Three qubits on a triangle with XY exchange, and two modes with bond and transverse coupling

With Pauli matrices X, Y, Z and untruncated oscillators a and b, in units of a's quantum,
H = 0.5(Z₁ + Z₂ + Z₃) + 0.5(X₁X₂ + Y₁Y₂ + X₁X₃ + Y₁Y₃ + X₂X₃ + Y₂Y₃) + a†a + 1.5b†b + 0.15(X₁X₂ + Y₁Y₂ − X₂X₃ − Y₂Y₃)(a + a†) + (0.15(X₁ + X₃) − 0.3X₂)(b + b†).
Bound the ground energy E from below, by sums of squares and by constraints on the ground state's moments.

Bounds are rounded outwards (lower ones down, upper ones up). Gaps and percentages come from the printed numbers.

H is real and commutes with Z₁Z₂Z₃(−1)^(b†b) and the relabelling (3 → 1, 1 → 3, a → −a). A Ritz state with up to 6 quanta gives E ≤ −1.74087373, which is S ≈ 0.241 below the uncoupled level at −1.500. Dropping the squares A†A with A = 0.15(X₁X₂ + Y₁Y₂ − X₂X₃ − Y₂Y₃) + a and 1.5A†A with A = 0.1(X₁ + X₃) − 0.2X₂ + b leaves −0.18 + 0.5(Z₁ + Z₂ + Z₃) + 0.56(X₁X₂ + X₂X₃) + 0.5(Y₁Y₂ + Y₂Y₃) + 0.045(Z₁Z₂ + Z₂Z₃) + 0.515X₁X₃ + 0.545Y₁Y₃, so E ≥ −1.8023, a gap of 0.25 S.

Any other squares A†A may be dropped too, if what remains acts on the qubits alone. Letting A combine a, a†, b, b† and qubit operators of the same symmetry gives −1.7472, closing 90% of that gap. Further terms in A, the best pair first, with the runners-up in brackets:
Z₁Z₂Z₃b and Z₁Z₂Z₃b†: −1.7453, 93% closed (in their place, the pair with Z₂b would reach about −1.7460 and that with Y₁Z₂Y₃b −1.7460).
Z₂b and Z₂b†: −1.7451, 93% closed (in their place, the pair with Z₁Z₃b would reach about −1.7451 and that with Y₁Y₃b −1.7451).
(X₁Y₂Y₃b − Y₁Y₂X₃b) and (X₁Y₂Y₃b† − Y₁Y₂X₃b†): −1.7428, 97% closed (in their place, the pair with (i(Z₁Y₂b − Y₂Z₃b)) would reach about −1.7428 and that with (Z₁X₂b − X₂Z₃b) −1.7429).
(i(Z₁Y₂b − Y₂Z₃b)) and (i(Z₁Y₂b† − Y₂Z₃b†)): −1.74144, 99% closed (in their place, the pair with Y₁Y₃a would reach about −1.74165 and that with (Z₁X₂b − X₂Z₃b) −1.74166).

Allowing every A that is linear in the oscillators is the same as minimizing ⟨H⟩ over moments of degree 2 with all ⟨A†A⟩ ≥ 0, and gives −1.7408751. An eigenstate also has ⟨[H, O]⟩ = 0.
A ground state has ⟨O†[H, O]⟩ ≥ 0 as well, since O cannot lower its energy. The cases that limit the fourth moments are
O = a²: ⟨0.3(X₁X₂a†²a + Y₁Y₂a†²a − X₂X₃a†²a − Y₂Y₃a†²a) + 2a†²a²⟩ ≤ 0.
O = ab: ⟨0.15(X₁a†b†a + X₃a†b†a) − 0.3X₂a†b†a + 0.15(X₁X₂a†b†b + Y₁Y₂a†b†b − X₂X₃a†b†b − Y₂Y₃a†b†b) + 2.5a†b†ab⟩ ≤ 0.
O = b²: ⟨0.3(X₁b†²b + X₃b†²b) − 0.6X₂b†²b + 3b†²b²⟩ ≤ 0.

In the table O runs over the products whose commutator fits the degree, and ⟨Oᵢ†[H, Oⱼ]⟩ is a positive matrix. A row keeps the bound from a subset of its constraints if that came out higher.
constraints | moments | lower bound | gap/S | time
degree 2: squares | 137 | −1.7408751 | 5.7e-6 | 60 ms
and [H, O] | 137 | −1.7408748 | 4.4e-6 | 70 ms
and O†[H, O] | 137 | −1.7408748 | 4.4e-6 | 0.3 s
degree 4: squares alone | 595 | −1.7408751 | 5.7e-6 | 1 s
and O†[H, O] for O = a², ab, b² | 595 | −1.74087379 | 2.5e-7 | 2 s
and [H, O] | 595 | −1.74087376 | 1.2e-7 | 2 s
and O†[H, O] | 595 | −1.74087376* | 1.2e-7 | 30 s
*Proved, but the solver was too inaccurate to tell whether these constraints give more.
Squares of degree 4 alone gain nothing, as their quartic terms cannot cancel. The solver's residuals are bounded with the ground state's ‖aᵏψ‖ ≤ 0.6ᵏ and ‖bᵏψ‖ ≤ 0.4ᵏ, which follow from taking those powers for O. Maximizing ⟨H⟩ under the last row's constraints gives E ≤ −1.7359 with no trial state.

With ⟨H⟩ held below the Ritz bound, the sixth row encloses these moments of the equal mixture of ground states:
moment | first row's optimum (uncertified) | proved
⟨Z₁⟩ | −0.622 | [−0.6221, −0.6220]
⟨Z₂⟩ | 0.184 | [0.1841, 0.1842]
⟨X₁X₂⟩ | −0.607 | [−0.6072, −0.6071]
⟨Y₁Y₂⟩ | −0.532 | [−0.5318, −0.5317]
⟨X₁X₃⟩ | 0.238 | [0.2382, 0.2384]
⟨Y₁Y₃⟩ | 0.141 | [0.1414, 0.1415]
⟨X₁b⟩ | −0.169 | [−0.1695, −0.1694]
⟨X₂b⟩ | 0.234 | [0.2342, 0.2343]
⟨X₁X₂a⟩ | −0.181 | [−0.1814, −0.1813]